H₄³⁺ as a T: a lower bound from the local energy of a combination of Slater functions

An electron moves around these fixed nuclei, with positions (x, y, z) in bohr:
  1: charge 1 at (−0.9, 0, 0)
  2: charge 1 at (2.7, 0, 0)
  3: charge 1 at (−0.9, 3.6, 0)
  4: charge 1 at (−0.9, −3.6, 0)
E is the ground-state energy. In atomic units, without the constant repulsion between the nuclei, H = −∇²/2 + V, where V is the sum over the nuclei of −(charge)/(distance from the nucleus). Write Δ for ∇².
A variational calculation with many Gaussians gives E ≈ −1.3634 (computed). The task is to prove a lower bound without a basis set.

Terms that are alike share a coefficient, and are written as sums:
  Σ is over all the nuclei
  Σ_A is over nucleus 1
  Σ_B is over nucleus 2
  Σ_C is over nuclei 3 and 4
  Σ_K is over the pair (1, 2), 3.6 apart
  Σ_L is over the pairs (1, 3) and (1, 4), 3.6 apart
  Σ_M is over the pairs (2, 3) and (2, 4), 5.1 apart
  Σ_T is over the triples (1, 2, 3) and (1, 2, 4)
Inside a sum, a, b and d are the electron's distances from the first, second and third nucleus. So |∇a| = 1 and Δa = 2/a, and c = ∇a·∇b is the cosine of the angle between the directions to the two nuclei. Also r² = x² + y² + z².

For a positive function P, which may have cusps but no kink across a surface, the local energy of φ = P is
  W = Hφ/φ = V − ΔP/(2P).
For any state ψ, integration by parts gives ⟨ψ|H − W|ψ⟩ = ∫|∇ψ − ψ∇φ/φ|²/2 ≥ 0, so E ≥ inf W (Barta's inequality). If P is a linear combination of fixed functions, W ≥ a given bound is one linear constraint on the coefficients for each point, so the best bound comes from linear programs, and needs no integrals. Only a few constraints are active. Adding a multiple of f to P changes W at the rate ((V − W)f − Δf/2)/P. The sum of these rates, weighted by the active constraints' Lagrange multipliers, is the rate at which the best bound starts to change, so it gives the coefficient's sign. The exception is an f that outgrows P far away, as a negative coefficient would then make P negative. Limits are for ε → 0⁺. Where W diverges, the constraint is that its leading coefficient is not negative, and the rates are those of that coefficient. The rates use the printed coefficients. Multipliers and optimized values are only computed. The multipliers add up to 1, apart from those where W diverges, and negligible ones are left out. “Proved” means that P > 0 and W ≥ the bound were verified for all configurations by interval arithmetic on boxes, with 1/r as a coordinate far away, and with each pole bounded through its coefficient. Proved bounds are rounded down, and the gaps and their percentages come from the bounds and E as printed.

Far away, W tends to −k²/2 if P falls off as exp(−kr), so the bound can only approach E if k ≤ √(−2E) ≈ 1.65. Start with equal orbitals on all the nuclei, P = Σ(exp(−1.5a)). At a nucleus, W has a pole with coefficient 1.5/P minus the charge. For one nucleus of each kind:
  nucleus 1: P ≈ 1.014, coefficient 0.479
  nucleus 2: P ≈ 1.005, coefficient 0.493
  nucleus 3: P ≈ 1.005, coefficient 0.493
No pole is negative, and E ≥ −1.92 is proved, which leaves a gap of 0.56 to the computed E. W is lowest at (0.7, 1.4, 0), 2.1 from nucleus 1, which is constraint (1).

Each new term comes from a scan of simple ones, with exponents and constants sized from the variational calculation. Every candidate in turn is added, with all the coefficients roughly optimized, and is set aside if that fails or makes them very large. One of the rest is picked by how close its bound comes to the computed E, with a penalty for a long formula. The other candidates shown are sampled afterwards, favouring those that gain, but leaving out any that beat it or nearly tie. Pairs of the candidates shown are tried too, though some may be skipped. A pair is kept only if it looks clearly better than those tried that include the term picked and have no tiny coefficient. The search also tries dropping a term that it added earlier. These tries are reported only when they are adopted.

Round 1. About 120 candidates are tried for a term βf, including these:
  f = Σ_B(a² exp(−1.5a)), Δf = Σ_B((6 − 9a + 2.25a²) exp(−1.5a)). It outgrows P far away, so β ≥ 0.
  f = Σ_B(exp(−1.5a)/(5 + a)), Δf = Σ_B((−3/(a(5 + a)) + 2.25/(5 + a) − 2/(a(5 + a)²) + 3/(5 + a)² + 2/(5 + a)³) exp(−1.5a)).
  f = r² exp(−1.5√(2 + r²)), Δf = (6 + 2.25r⁴/(2 + r²) + 1.5r⁴/((2 + r²)√(2 + r²)) − 10.5r²/√(2 + r²)) exp(−1.5√(2 + r²)). It outgrows P far away, so β ≥ 0.
  f = Σ_K(a² exp(−1.5b)), Δf = Σ_K((6 − 3a²/b + 2.25a² − 6ac) exp(−1.5b)). It outgrows P far away, so β ≥ 0.
  f = Σ_T((a + b + d) exp(−0.5a − 0.5b − 0.5d)). It outgrows P far away, so β ≥ 0.
  f = Σ_M(ab exp(−a − b)), Δf = Σ_M((2a/b + 2b/a − 4a − 4b + 2c + 2ab − 2ac − 2bc + 2abc) exp(−a − b)).
With all the coefficients optimized again:
  f | rate at (1) | best β | bound
  Σ_B(a² exp(−1.5a)) | 1.3 | 0.73 | −1.83
  Σ_B(exp(−1.5a)/(5 + a)) | −0.0080 | −3.5 | −1.89
  r² exp(−1.5√(2 + r²)) | 1.1 | no gain (meaning under about 1% of what is left to gain)
  Σ_K(a² exp(−1.5b)) | −1.4 | no gain
  Σ_T((a + b + d) exp(−0.5a − 0.5b − 0.5d)) | 2.5 | 0.95 | −1.52
  Σ_M(ab exp(−a − b)) | 0.51 | 4.1 | −1.67
Keep Σ_T((a + b + d) exp(−0.5a − 0.5b − 0.5d)), so that P = Σ(exp(−1.5a)) + β Σ_T((a + b + d) exp(−0.5a − 0.5b − 0.5d)).
With β = 1, E ≥ −1.522 is proved, which leaves a gap of 0.16.
At the optimum, the active constraint is:
  (1) (−1, 0.9, 0), 0.91 from nucleus 1: multiplier 1

Round 2. About 120 candidates are tried for a term γf, including these:
  f = Σ_K((a − b)² exp(−0.75a − 0.75b)), Δf = Σ_K((4(a − b)/a − 1.5(a − b)²/a − 4(a − b)/b − 1.5(a − b)²/b + 4(1 − c) + 1.125(1 + c)(a − b)²) exp(−0.75a − 0.75b)).
  f = Σ_A(a exp(−2a)), Δf = Σ_A((2/a − 8 + 4a) exp(−2a)).
  f = Σ_K(exp(−a − b)), Δf = Σ_K((−2/a − 2/b + 2 + 2c) exp(−a − b)).
  f = Σ_B(a² exp(−2a)), Δf = Σ_B((6 − 12a + 4a²) exp(−2a)).
  f = Σ_M(b² exp(−1.5a)), Δf = Σ_M((6 − 3b²/a + 2.25b² − 6bc) exp(−1.5a)). It outgrows P far away, so γ ≥ 0.
  f = Σ_M((a − b) exp(−1.5a)), Δf = Σ_M((2/a − 2/b − 6 + 3b/a + 2.25a − 2.25b + 3c) exp(−1.5a)).
With all the coefficients optimized again:
  f | rate at (1) | best γ | bound
  Σ_K((a − b)² exp(−0.75a − 0.75b)) | 0.11 | 0.27 | −1.508
  Σ_A(a exp(−2a)) | 0.20 | 0.21 | −1.484
  Σ_K(exp(−a − b)) | −0.0067 | no gain
  Σ_B(a² exp(−2a)) | −0.014 | −0.19 | −1.519
  Σ_M(b² exp(−1.5a)) | −0.22 | no gain
  Σ_M((a − b) exp(−1.5a)) | 0.015 | no gain
Keep Σ_A(a exp(−2a)), so that P = Σ(exp(−1.5a)) + β Σ_T((a + b + d) exp(−0.5a − 0.5b − 0.5d)) + γ Σ_A(a exp(−2a)).
With γ = 0.21 and β = 1.08, E ≥ −1.485 is proved, which leaves a gap of 0.12.
At the optimum, the active constraints are:
  (1) (−1.2, 1.1, 0), 1.1 from nucleus 1: multiplier 0.96
  (2) (−0.3, 0, 0), 0.60 from nucleus 1: multiplier 0.04
  (3) (ε − 0.9, 0, 0), on nucleus 1: the coefficient of 1/ε in W, multiplier 0.17

Round 3. So far k = 1.5. Try other values in P = Σ(exp(−ka)) + β Σ_T((a + b + d) exp(−ka/3 − kb/3 − kd/3)) + γ Σ_A(a exp(−2a)), with k/3 rounded up to two digits, optimizing the coefficients for each:
  k = 1.1: −1.579
  k = 1.3: −1.522
  k = 1.4: −1.498
  k = 1.5: −1.484
  k = 1.6: −1.516
So k stays at 1.5.

Round 4. About 120 candidates are tried for a term δf, including these:
  f = Σ_A(exp(−1.5a)/(1 + a)), Δf = Σ_A((−3/(a(1 + a)) + 2.25/(1 + a) − 2/(a(1 + a)²) + 3/(1 + a)² + 2/(1 + a)³) exp(−1.5a)).
  f = Σ_L((a² − b²) exp(−2a)), Δf = Σ_L((−12a + 4b²/a + 4a² − 4b² + 8bc) exp(−2a)).
  f = Σ_A(exp(−1.5a)), Δf = Σ_A((2.25 − 3/a) exp(−1.5a)).
  f = Σ_L(exp(−a − b)), Δf = Σ_L((−2/a − 2/b + 2 + 2c) exp(−a − b)).
With all the coefficients optimized again:
  f | rates at (1), (2), (3) | weighted sum | best δ | bound
  Σ_A(exp(−1.5a)/(1 + a)) | −0.099, 0.0070, 1.0 | 0.075 | 1.2 | −1.454
  Σ_L((a² − b²) exp(−2a)) | 2.7, −2.4, −18 | −0.56 | −0.032 | −1.476
  Σ_A(exp(−1.5a)) | −0.022, 0.14, 0.35 | 0.044 | 1.2 | −1.458
  Σ_L(exp(−a − b)) | 0.044, −0.0093, −0.00013 | 0.042 | 0.52 | −1.471
Keep Σ_A(exp(−1.5a)/(1 + a)), so that P = Σ(exp(−1.5a)) + β Σ_T((a + b + d) exp(−0.5a − 0.5b − 0.5d)) + γ Σ_A(a exp(−2a)) + δ Σ_A(exp(−1.5a)/(1 + a)).
With δ = 1.2, γ = 1.5 and β = 2.2, E ≥ −1.456 is proved, which leaves a gap of 0.093.
At the optimum, the active constraints are:
  (1) (−1.74, 1.33, 0), 1.6 from nucleus 1: multiplier 0.79
  (2) (−0.56, 0, 0), 0.34 from nucleus 1: multiplier 0.11
  (3) (2.1, 0, 0), 0.60 from nucleus 2: multiplier 0.1

Round 5. About 110 candidates are tried for a term ηf, including these:
  f = Σ_L(ab exp(−a − b)), Δf = Σ_L((2a/b + 2b/a − 4a − 4b + 2c + 2ab − 2ac − 2bc + 2abc) exp(−a − b)).
  f = Σ_K(b² exp(−1.5a)), Δf = Σ_K((6 − 3b²/a + 2.25b² − 6bc) exp(−1.5a)). It outgrows P far away, so η ≥ 0.
  f = Σ_C(exp(−2a)), Δf = Σ_C((4 − 4/a) exp(−2a)).
  f = Σ_A(exp(−2a)), Δf = Σ_A((4 − 4/a) exp(−2a)).
  f = Σ_L(ab exp(−2a − 2b)), Δf = Σ_L((2a/b + 2b/a − 8a − 8b + 2c + 8ab − 4ac − 4bc + 8abc) exp(−2a − 2b)).
  f = Σ_M(ab exp(−a − b)).
  f = Σ_K((a² − b²) exp(−4a)), Δf = Σ_K((−24a + 8b²/a + 16a² − 16b² + 16bc) exp(−4a)).
With all the coefficients optimized again:
  f | rates at (1), (2), (3) | weighted sum | best η | bound
  Σ_L(ab exp(−a − b)) | 0.073, −0.11, −0.018 | 0.044 | 0.55 | −1.438
  Σ_K(b² exp(−1.5a)) | 0.56, −0.75, −0.059 | 0.35 | no gain
  Σ_C(exp(−2a)) | −0.015, −0.0024, −0.00043 | −0.012 | −0.35 | −1.452
  Σ_A(exp(−2a)) | −0.052, 0.34, −0.0056 | −0.0042 | no gain
  Σ_L(ab exp(−2a − 2b)) | 0.0019, −0.00081, −0.000028 | 0.0014 | no gain
  Σ_M(ab exp(−a − b)) | −0.0013, −0.025, −0.039 | −0.0077 | −3.9 | −1.443
  Σ_K((a² − b²) exp(−4a)) | 0.27, 1.6, −0.00023 | 0.39 | 0.0056 | −1.453
Keep Σ_L(ab exp(−a − b)), so that P = Σ(exp(−1.5a)) + β Σ_T((a + b + d) exp(−0.5a − 0.5b − 0.5d)) + γ Σ_A(a exp(−2a)) + δ Σ_A(exp(−1.5a)/(1 + a)) + η Σ_L(ab exp(−a − b)).
With η = 0.55, δ = 0.8, γ = 1.1 and β = 1.4, E ≥ −1.44 is proved, which leaves a gap of 0.077.

Round 6. About 110 candidates are tried for a term ζf, including these:
  f = Σ_M(ab exp(−a − b)).
  f = Σ_L(ab exp(−0.75a − 0.75b)), Δf = Σ_L((2a/b + 2b/a − 3a − 3b + 2c + 1.125ab − 1.5ac − 1.5bc + 1.125abc) exp(−0.75a − 0.75b)). It outgrows P far away, so ζ ≥ 0.
  f = Σ_C(exp(−1.5a)), Δf = Σ_C((2.25 − 3/a) exp(−1.5a)).
  f = Σ_K(exp(−0.75a − 0.75b)/(a + b)), Δf = Σ_K((−1.5/(a(a + b)) − 1.5/(b(a + b)) + 1.125(1 + c)/(a + b) − 2/(a(a + b)²) − 2/(b(a + b)²) + 3(1 + c)/(a + b)² + 4(1 + c)/(a + b)³) exp(−0.75a − 0.75b)).
  f = r² exp(−1.5√(5 + r²)), Δf = (6 + 2.25r⁴/(5 + r²) + 1.5r⁴/((5 + r²)√(5 + r²)) − 10.5r²/√(5 + r²)) exp(−1.5√(5 + r²)). It outgrows P far away, so ζ ≥ 0.
  f = Σ_K(exp(−1.5b)/(1 + a)), Δf = Σ_K((−3/(b(1 + a)) + 2.25/(1 + a) − 2/(a(1 + a)²) + 3c/(1 + a)² + 2/(1 + a)³) exp(−1.5b)).
With all the coefficients optimized again:
  f | best ζ | bound
  Σ_M(ab exp(−a − b)) | −2.2 | −1.424
  Σ_L(ab exp(−0.75a − 0.75b)) | no gain
  Σ_C(exp(−1.5a)) | −0.25 | −1.436
  Σ_K(exp(−0.75a − 0.75b)/(a + b)) | 1.4 | −1.432
  r² exp(−1.5√(5 + r²)) | no gain
  Σ_K(exp(−1.5b)/(1 + a)) | 0.44 | −1.434
Keep Σ_M(ab exp(−a − b)), so that P = Σ(exp(−1.5a)) + β Σ_T((a + b + d) exp(−0.5a − 0.5b − 0.5d)) + γ Σ_A(a exp(−2a)) + δ Σ_A(exp(−1.5a)/(1 + a)) + η Σ_L(ab exp(−a − b)) + ζ Σ_M(ab exp(−a − b)).
With ζ = −2.2, η = 0.8, δ = 1.1, γ = 1.34 and β = 1.8, E ≥ −1.426 is proved, which leaves a gap of 0.063.

So far, P = Σ(exp(−1.5a)) + 1.8 Σ_T((a + b + d) exp(−0.5a − 0.5b − 0.5d)) + 1.34 Σ_A(a exp(−2a)) + 1.1 Σ_A(exp(−1.5a)/(1 + a)) + 0.8 Σ_L(ab exp(−a − b)) − 2.2 Σ_M(ab exp(−a − b))
gives E ≥ −1.426. The gap is 4.6% of the binding energy, −E.

The search went further. Those steps are left out, as each gained little or was not proved, but they did lead to a better bound. The best one proved is E ≥ −1.419, which leaves a gap of 0.056, and comes from
  P = Σ(exp(−1.5a)) + 1.33 Σ_T((a + b + d) exp(−0.5a − 0.5b − 0.5d)) + 1.03 Σ_A(a exp(−2a)) + 0.73 Σ_A(exp(−1.5a)/(1 + a)) + 0.9 Σ_L(ab exp(−a − b)) − 2 Σ_M(ab exp(−a − b)) − 3 Σ_B(exp(−1.5a)/(5 + a)).